Bounds from concavity in the Kondo–Heisenberg model on the chain at n = 1

Spin-½ electrons move on an infinite one-dimensional lattice. Each site i also has a localized spin ½, labelled i′. The bonds are j–(j+1). Each site has two bonds.

  H = Σ_bonds [−t T_ij + J′ S_i′·S_j′] + Σ_sites J_K S_i·S_i′,

with T_ij = Σ_σ (c†_iσ c_jσ + h.c.) and S_i the spin at i. Here t = 1, J′ = 1 and J_K = 1.5. There is n = 1 electron per site, and e is the ground-state energy per site. What do energy bounds at other values of J_K prove about w = ⟨∂H/∂J_K⟩ per site, in any ground state at J_K = 1.5?

Bounds on e and w are rounded outwards (lower ones down, upper ones up). Gaps come from the printed numbers.

Here w = ⟨S_i·S_i′⟩, averaged over equivalent terms. The ground state at J_K = 1.5 is a trial state at any other J_K, so e(J_K) ≤ e(1.5) + (J_K − 1.5)w. A lower bound at a larger J_K therefore limits w from below, and one at a smaller J_K from above.

Lower bounds come from Anderson's argument. In a symmetry-averaged state equivalent terms have equal means, so one cell of H has the same mean as any cluster operator h with the same total coefficient for each type of term. That mean is at least the lowest level of h over all particle numbers. The coefficients are optimized on the sites 0 1 2, and then on 0 1 2 3 4, there with T_ij and S_i·S_j allowed on further pairs, in 1 s a point. Upper bounds are from matrix-product states of bond dimension up to 56. The gap between the two is given relative to the energy that the upper bound gains over uncorrelated sites, filled at random so as to minimize just the on-site terms.

At J_K = 1.5, with sites numbered from 1 as listed, the coefficients on three sites round to
  h = −(T_12 + T_23)/2 + 1.5 S_2·S_2′ + (S_1′·S_2′ + S_2′·S_3′)/2.
With 0, 1, 2, … electrons the lowest levels are about −0.50, −1.60, −2.067, −2.067, −2.067, −1.60, −0.50. The proved minimum gives e ≥ −2.0666 ≥ −2.067.

At J_K = 3, the coefficients on three sites round to
  h = −(T_12 + T_23)/2 + 0.14(S_1·S_1′ + S_3·S_3′)/2 + 2.86 S_2·S_2′ + (S_1′·S_2′ + S_2′·S_3′)/2.
The levels are about −0.50, −2.41, −2.635, −2.677, −2.635, −2.41, −0.50. The proved minimum gives e ≥ −2.6767 ≥ −2.677.

The table's other lower bounds, including all those on 5 sites, come from separate certificates that are not shown. Unless stated otherwise, what follows uses the better lower bound in each row.
J_K | lower bound, 3 sites | lower bound, 5 sites | upper bound | uncorrelated sites | gap
0 | −1.915 | −1.801 | – | – | –
0.375 | −1.922 | −1.808 | – | – | –
0.75 | −1.946 | −1.831 | −1.749 | −0.563 | 6.9%
1.125 | −1.992 | −1.876 | – | – | –
1.5 | −2.067 | −1.952 | −1.908 | −1.125 | 5.6%
2.25 | −2.314 | −2.222 | – | – | –
3 | −2.677 | −2.622 | −2.617 | −2.250 | 1.4%
4.5 | −3.614 | −3.596 | – | – | –
6 | −4.663 | −4.655 | – | – | –

The chords from J_K = 1.5 are:
  to 0: w ≤ (−1.908 + 1.801)/1.5 ≤ −0.071
  to 0.375: w ≤ (−1.908 + 1.808)/1.125 ≤ −0.088
  to 0.75: w ≤ (−1.908 + 1.831)/0.75 ≤ −0.102
  to 1.125: w ≤ (−1.908 + 1.876)/0.375 ≤ −0.085
  to 2.25: w ≥ (−2.222 + 1.908)/0.75 ≥ −0.419
  to 3: w ≥ (−2.622 + 1.908)/1.5 ≥ −0.476
  to 4.5: w ≥ (−3.596 + 1.908)/3 ≥ −0.563
  to 6: w ≥ (−4.655 + 1.908)/4.5 ≥ −0.611
So −0.419 ≤ w ≤ −0.102, from J_K = 2.25 and 0.75. The trial state has −0.307 (uncertified). With three sites the range is −0.513 to 0.005. The short chord to 1.125 is not the best, and over so small a step the gap 0.044 amounts to 0.12 in w.

At J_K = 0.75 the best chords go to 1.5 and 0: w ≥ (−1.952 + 1.749)/0.75 ≥ −0.271 and w ≤ (−1.749 + 1.801)/0.75 ≤ 0.070, against −0.124 in the trial state.
At J_K = 3 the best chords go to 4.5 and 2.25: w ≥ (−3.596 + 2.617)/1.5 ≥ −0.653 and w ≤ (−2.617 + 2.222)/0.75 ≤ −0.526, against −0.596 in the trial state.
Thus w falls by at least 0.255 from J_K = 0.75 to 3. Concavity also fills in the table: e(1.875) is at least the average of −1.952 and −2.222, so at least −2.087, and at most −1.908 + 0.375 × (−0.102) ≤ −1.946.